Temple and Schur bounds for Mn₄ as a triangle with a dangling site

Sites 1, 2 are Mn³⁺ (s = 2); sites 3, 4 are Mn²⁺ (s = 5/2). H = Σ J Sᵢ·Sⱼ over 4 bonds (model values, cm⁻¹):
J = 12 on 2–3
J = 11 on 1–3
J = 6 on 1–2
J = 2 on 3–4
Bound E(S), the lowest energy of total spin S, and find the ground state's spin.

Bounds are rounded outwards (lower ones down, upper ones up), and the squared elements w and the terms of Schur's sum are rounded up. Errors and differences come from the printed numbers.

With S(…) summing spins, H is H₀ = 6 S₁·S₂ + 11 S(1,2)·S₃ plus V = S₂·S₃ + 2 S₃·S₄. If S(1,2) and S(1,2,3) have spins a and b, H₀ has Kambe's levels ε = −2.5 a(a+1) + 5.5 b(b+1) − 84.125. Piece by piece,
  S₃·S(2,4) ≥ −(5/2)×(9/2 + 1) = −13.75
  S₃·S₄ ≥ −(5/2)×(5/2 + 1) = −8.75
Pairs in several pieces get their full J: 2×1 = 2 on 3–4. So V ≥ −13.75 − 8.75 = −22.5.

By Weyl, a sector's nth level is at least its nth ε − 22.5; ρ is this bound for n = 2. Its first Kambe state has ⟨H⟩ = η ≥ E, where each bond of V adds J × projection factors × the dot product of the groups it joins. V's squared elements w to other states follow from 6j symbols, and only nonzero ones are listed. Temple gives E ≥ η − Σw/(ρ − η) if η < ρ. The Schur complement gives E ≥ L if L < ρ and Σ w/(ε − 22.5 − L) ≤ η − L.

S = 4, 19 multiplets: (a, b) = (4, 3/2) at ε = −113.5, (3, 3/2) at −93.5, (4, 5/2) at −86, (2, 3/2) at −78.5, …
  η = −113.5 + 1×(1/2)×(−25/2) + 2×(−1)×(15/4) = −127.25, and ρ = −116.
  To (3, 3/2) at −93.5: w < 1.206
  To (4, 5/2) at −86: w = 2²×50/3 < 66.67
  Temple: E ≥ −127.25 − 67.876/11.25 ≥ −133.29.
  Schur: L = −130.39 works, as 1.206/14.39 + 66.67/21.89 ≤ 0.084 + 3.046 = 3.13 ≤ 3.14.

S = 3, 20 multiplets: (a, b) = (4, 3/2) at ε = −113.5, (3, 1/2) at −110, (2, 1/2) at −95, (3, 3/2) at −93.5, …
  η = −113.5 + 1×(1/2)×(−25/2) + 2×(−1)×(−1/4) = −119.25, and ρ = −132.5.
  To (3, 3/2) at −93.5: w < 1.206
  To (4, 5/2) at −86: w = 2²×18 = 72
  Temple fails, as η ≥ ρ.
  Schur: L = −132.51 works, as 1.206/16.51 + 72/24.01 ≤ 0.074 + 2.999 = 3.073 ≤ 13.26. Only L < ρ stops L from rising, although V doesn't couple the first state to the second.

S = 2, 18 multiplets: (a, b) = (4, 3/2) at ε = −113.5, (3, 1/2) at −110, (2, 1/2) at −95, (3, 3/2) at −93.5, …
  η = −113.5 + 1×(1/2)×(−25/2) + 2×(−1)×(−13/4) = −113.25, and ρ = −132.5.
  To (3, 3/2) at −93.5: w < 1.206
  To (4, 5/2) at −86: w = 2²×12 = 48
  Temple fails, as η ≥ ρ.
  Schur: L = −132.51 works, as 1.206/16.51 + 48/24.01 ≤ 0.074 + 2 = 2.074 ≤ 19.26. Only L < ρ stops L from rising, although V doesn't couple the first state to the second.

S = 1, 13 multiplets: (a, b) = (4, 3/2) at ε = −113.5, (3, 3/2) at −93.5, (4, 5/2) at −86, (2, 3/2) at −78.5, …
  η = −113.5 + 1×(1/2)×(−25/2) + 2×(−1)×(−21/4) = −109.25, and ρ = −116.
  To (3, 3/2) at −93.5: w < 1.206
  To (4, 5/2) at −86: w = 2²×14/3 < 18.67
  Temple fails, as η ≥ ρ.
  Schur: L = −116.27 works, as 1.206/0.27 + 18.67/7.77 ≤ 4.467 + 2.403 = 6.87 ≤ 7.02.

Diagonalization certifies −129.11286 ≤ E(4) ≤ −129.11285. Errors from that upper end, relative to η − E ≈ −127.25 + 129.11285 = 1.86285, with Schur and Ritz keeping the lowest Kambe states exactly:
  Weyl: ≥ −136 (370%)
  Temple: ≥ −133.29 (224%)
  1 state: ≥ −130.39 (69%), ≤ −127.25 (100%)
  2 states: ≥ −130.35 (66%), ≤ −127.29 (97.9%)
  3 states: ≥ −129.133 (1.1%), ≤ −129.056 (3.1%)
  5 states: ≥ −129.133 (1.1%), ≤ −129.056 (3.1%)
  9 states: ≥ −129.11297 (<0.01%), ≤ −129.11230 (0.030%)
Second-order perturbation theory, −127.25 − 1.206/20 − 66.67/27.5 ≈ −129.73, is too low by 33% of η − E.

For other spins Weyl gives E(0) ≥ −108.5 from (4, 5/2), E(5) ≥ −108.5 from (4, 5/2), E(6) ≥ −70 from (4, 7/2), and no less for the rest. That leaves S = 2, 3 and 4 open. With every sector diagonalized, E(4) ≤ −129.11285 and any other spin has E ≥ −123.104, so 4 is lowest, by at least 6.00885 cm⁻¹.